Free energy of a mixed-spin Heisenberg cluster on a wheel of 6 spokes

Quantum spins a of size 5/2 and b, c, d, e, f, g of size 1/2 have H = ΣJ S·S′ = a·b + a·c + a·d + a·e + a·f + a·g + b·c + b·g + c·d + d·e + e·f + f·g. With ħ and Boltzmann's constant 1, bound F = −T ln Z at T = 3.

Bounds are rounded outwards (lower ones down, upper ones up), and the gaps between them come from the printed numbers.

There are 6 × 2⁶ = 384 states. With X = S(S + 1) = 35/4 and 3/4, the means mₙ of Hⁿ over them are m₁ = 0, m₂ = ΣJ²XX′/3 = (6×(3/4)×(35/4) + 6×(3/4)²)/3 = 57/4 and, with six triangles, abc, abg, acd, ade, aef and afg, m₃ = (2/3)ΣΠ(JX) − ΣJ³XX′/6 = (2/3)(6×315/64) − (171/4)/6 = 201/16. Exact integer traces give the next ones as 8397/16, 81525/64, 7231239/256, 58450497/512.

Adding angular momenta, b·(a + c + g) ≥ −9/4, (a·c + a·d + c·d) ≥ −13/4, e·(a + d + f) ≥ −9/4 and (a·f + a·g + f·g) ≥ −13/4, so H ≥ −11. Parallel spins give the ceiling 9.

Z/384 is the mean over the spectrum of φ(x) = exp(−(1/3)x), whose derivatives alternate in sign. A Gauss, Radau or Lobatto rule replaces the spectrum by a few weighted nodes with the same first K moments. It fixes none, one or both of those two ends as nodes, and the others are the roots of an orthogonal polynomial. By Hermite's remainder it overestimates Z if it has a node at −11, and otherwise underestimates it.
K = 2: Radau gives (57/541) φ(−11) + (484/541) φ(57/44) ≈ 4.122 + 0.581, so F ≥ −22.497.
   Radau gives (108/127) φ(−19/12) + (19/127) φ(9) ≈ 1.442 + 0.007, so F ≤ −18.964.
K = 3: Lobatto gives (447/9506) φ(−11) + 0.84976 φ(−219/452) + (295/2858) φ(9) ≈ 1.8396 + 0.9987 + 0.0051, so F ≥ −20.987.
   Gauss, from the roots of 76x² − 67x − 1083, gives 0.55799 φ(−3.3598) + 0.4420 φ(4.241) ≈ 1.7100 + 0.1075, so F ≤ −19.644.
K = 4: Radau, from the roots of 141600x² − 416452x − 1640019, gives 0.018819 φ(−11) + 0.65726 φ(−2.2368) + 0.32392 φ(5.1779) ≈ 0.736 + 1.385 + 0.058, so F ≥ −20.189.
   Radau, from the roots of 23840x² + 58516x − 213793, gives 0.3710 φ(−4.464) + 0.5729 φ(2.009) + 0.05612 φ(9) ≈ 1.643 + 0.293 + 0.003, so F ≤ −19.838.
K = 5: Lobatto, from the roots of x² + 0.7881x − 9.775, gives 0.008035 φ(−11) + 0.46611 φ(−3.5453) + 0.4792 φ(2.757) + 0.04661 φ(9) ≈ 0.3143 + 1.5196 + 0.1912 + 0.0023, so F ≥ −19.973.
   Gauss, from the roots of x³ − 2.03476x² − 35.0351x + 16.4328, gives 0.252665 φ(−5.24392) + 0.5930 φ(0.4595) + 0.1543 φ(6.819) ≈ 1.4510 + 0.5088 + 0.0159, so F ≤ −19.894.
K = 6: Radau, from the roots of x³ − 4.4184x² − 28.025x + 44.040, gives 0.004202 φ(−11) + 0.3485 φ(−4.350) + 0.5351 φ(1.368) + 0.1122 φ(7.401) ≈ 0.164 + 1.486 + 0.339 + 0.010, so F ≥ −19.930.
   Radau, from the roots of x³ + 3.29907x² − 21.9431x − 31.4001, gives 0.148924 φ(−6.06381) + 0.511056 φ(−1.28019) + 0.3033 φ(4.045) + 0.03672 φ(9) ≈ 1.12406 + 0.78306 + 0.07876 + 0.00183, so F ≤ −19.912.

Twenty traces took 0.03 s. Gaps are relative to −T ln 384 − F, which is 2.06 at the last row's midpoint.
K | F ≥ | F ≤ | gap
6 | −19.930 | −19.912 | 0.87%
7 | −19.9179 | −19.9154 | 0.12%
8 | −19.91674 | −19.91628 | 0.022%
9 | −19.916390 | −19.916343 | 0.0023%
10 | −19.9163692 | −19.9163620 | 0.00035%
11 | −19.91636373 | −19.91636309 | 3.1×10⁻⁵%
For the lower bound at K = 6, the bond-by-bond floor −15 gives −19.945, and the floor −8.51 from a certified diagonalization gives −19.923.

The susceptibility has χT = tr M²e^(−H/T)/Z, with M = ΣSᶻ. The same rules bound that trace, on the spectrum weighted by M², and it is divided by the opposite bound on Z. The mean of M² over all states is ΣX/3 = 53/12, that of M²H is (2/9)ΣJXX′ = 19/2, and higher powers of H give 313/4, 26999/64, 231779/64, 6731757/256. With K = 12:
T | F ≥ | F ≤ | χT ≥ | χT ≤
12 | −71.986 | −71.985 | 3.681 | 3.682
6 | −36.821 | −36.820 | 3.062 | 3.063
3 | −19.917 | −19.916 | 2.147 | 2.148
3/2 | −12.410 | −12.409 | 1.176 | 1.177
3/4 | −9.64 | −9.59 | 0.50 | 0.59